Rydberg blockade on a king's graph with vacancies (16 atoms), at detuning Δ = 2

16 atoms sit on a square grid of spacing 1 (dots are empty):
  .  1  .  2  3
  4  5  6  7  8
  9 10 11 12  .
 13 14 15 16  .
A radius of 1.6 blockades 40 pairs. No such pair may be doubly excited. In units of half the Rabi frequency, H = −Σ σˣᵢ − Δk on the allowed configurations, where k counts excited atoms and Δ = 2. Bound the lowest energy E₀.

Bounds, including those on Hψ/ψ, ⟨k⟩ and the cliques' levels, are rounded outwards (lower ones down, upper ones up). Widths come from the printed bounds.

Keeping the blockade only inside the cliques {1,5,6}, {2,3,7,8}, {4}, {9,10,13,14}, {11,12,15,16} enlarges the space, which can only lower the energy. Each clique is then a superatom whose drive grows as √size, with lowest level −(2 + √(4 + 4×4))/2 > −3.237, −(2 + √(4 + 4×3))/2 = −3 and −(2 + √(4 + 4×1))/2 > −2.415, so E₀ ≥ −3×3.237 − 3 − 2.415 = −15.126.

Off-diagonal elements are ≤ 0, so E₀ ≥ min Hψ/ψ for any ψ > 0 (Barta). The N(k) configurations with k excitations leave at most F(k) atoms free to be excited. Take ψ = 0.95ᵏ. Then Hψ/ψ (last column) is lowest for an excited set that leaves the most free:
k | N | such a set | its free atoms | F | −k/0.95 − 2k − 0.95F ≥
0 | 1 | {} | {1…16} | 16 | −15.2
1 | 16 | {1} | {2,3,7…16} | 12 | −14.46
2 | 80 | {4,13} | {2,3,6,7,8,11,12,15,16} | 9 | −14.66
3 | 150 | {3,4,13} | {6,11,12,15,16} | 5 | −13.91
4 | 94 | {3,4,6,13} | {15,16} | 2 | −14.12
5 | 6 | {3,4,6,13,15} | {} | 0 | −15.27
So this ψ gives E₀ ≥ −15.27. From above, ψ = 1.1ᵏ weights the rows by N×1.21ᵏ ≈ 1, 19.4, 117, 266, 201, 15.6. The unrounded weights give ⟨k⟩ ≥ 3.118, so E₀ ≤ −(2 + 2/1.1)⟨k⟩ ≤ −11.90.

Now let ψ be any function of k. Barta gives E₀ ≥ −14.32 if every ratio r(k) = ψ(k+1)/ψ(k) has F(k)r(k) ≤ 14.32 − 2k − k/r(k−1). Rounding each down:
  r(0) = 14.32/16 → 0.895
  r(1) = (14.32 − 2 − 1/0.895)/12 → 0.933
  r(2) = (14.32 − 4 − 2/0.933)/9 → 0.908
  r(3) = (14.32 − 6 − 3/0.908)/5 → 1.003
  r(4) = (14.32 − 8 − 4/1.003)/2 → 1.165
and finally 14.32 − 10 − 5/1.165 ≈ 0.028 ≥ 0. This is a tridiagonal eigenproblem with squared off-diagonals (k+1)F(k) = 16, 24, 27, 20, 10. Rayleigh's upper bound replaces F(k) by its mean (k+1)N(k+1)/N(k), giving 16, 2²×80/16 ≈ 20.0, 3²×150/80 ≈ 16.9, 4²×94/150 ≈ 10.0, 5²×6/94 ≈ 1.60.

Barta's and Rayleigh's bounds, each optimized separately, with parameters counted after symmetry and widths relative to the 2.9433 that driving provably gains below −10:
  ψ(k), from the two tridiagonal eigenvalues (5 parameters): [−14.3128, −12.0317], 78%
  a factor per excited atom (16 parameters): [−14.1408, −12.9116], 42%
  × a function of k (20 parameters): [−13.5283, −12.9156], 21%
  × a factor per free atom (33 parameters, 0.1 s): [−13.0874, −12.9403], 5.0%
  × pair factors at distance 2 in the blockade graph (70 parameters, 0.6 s): [−13.0293, −12.9410], 3.0%
  eigenvector (all 347 configurations): [−12.9434, −12.9433]

Eigenvectors also give E₀ ≥ −11.9822 at Δ = 1.75 and −13.9528 at 2.25. By concavity in Δ, the ground state's ⟨k⟩ lies between 4(12.9433 − 11.9822) = 3.8444 and 4(13.9528 − 12.9433) = 4.038.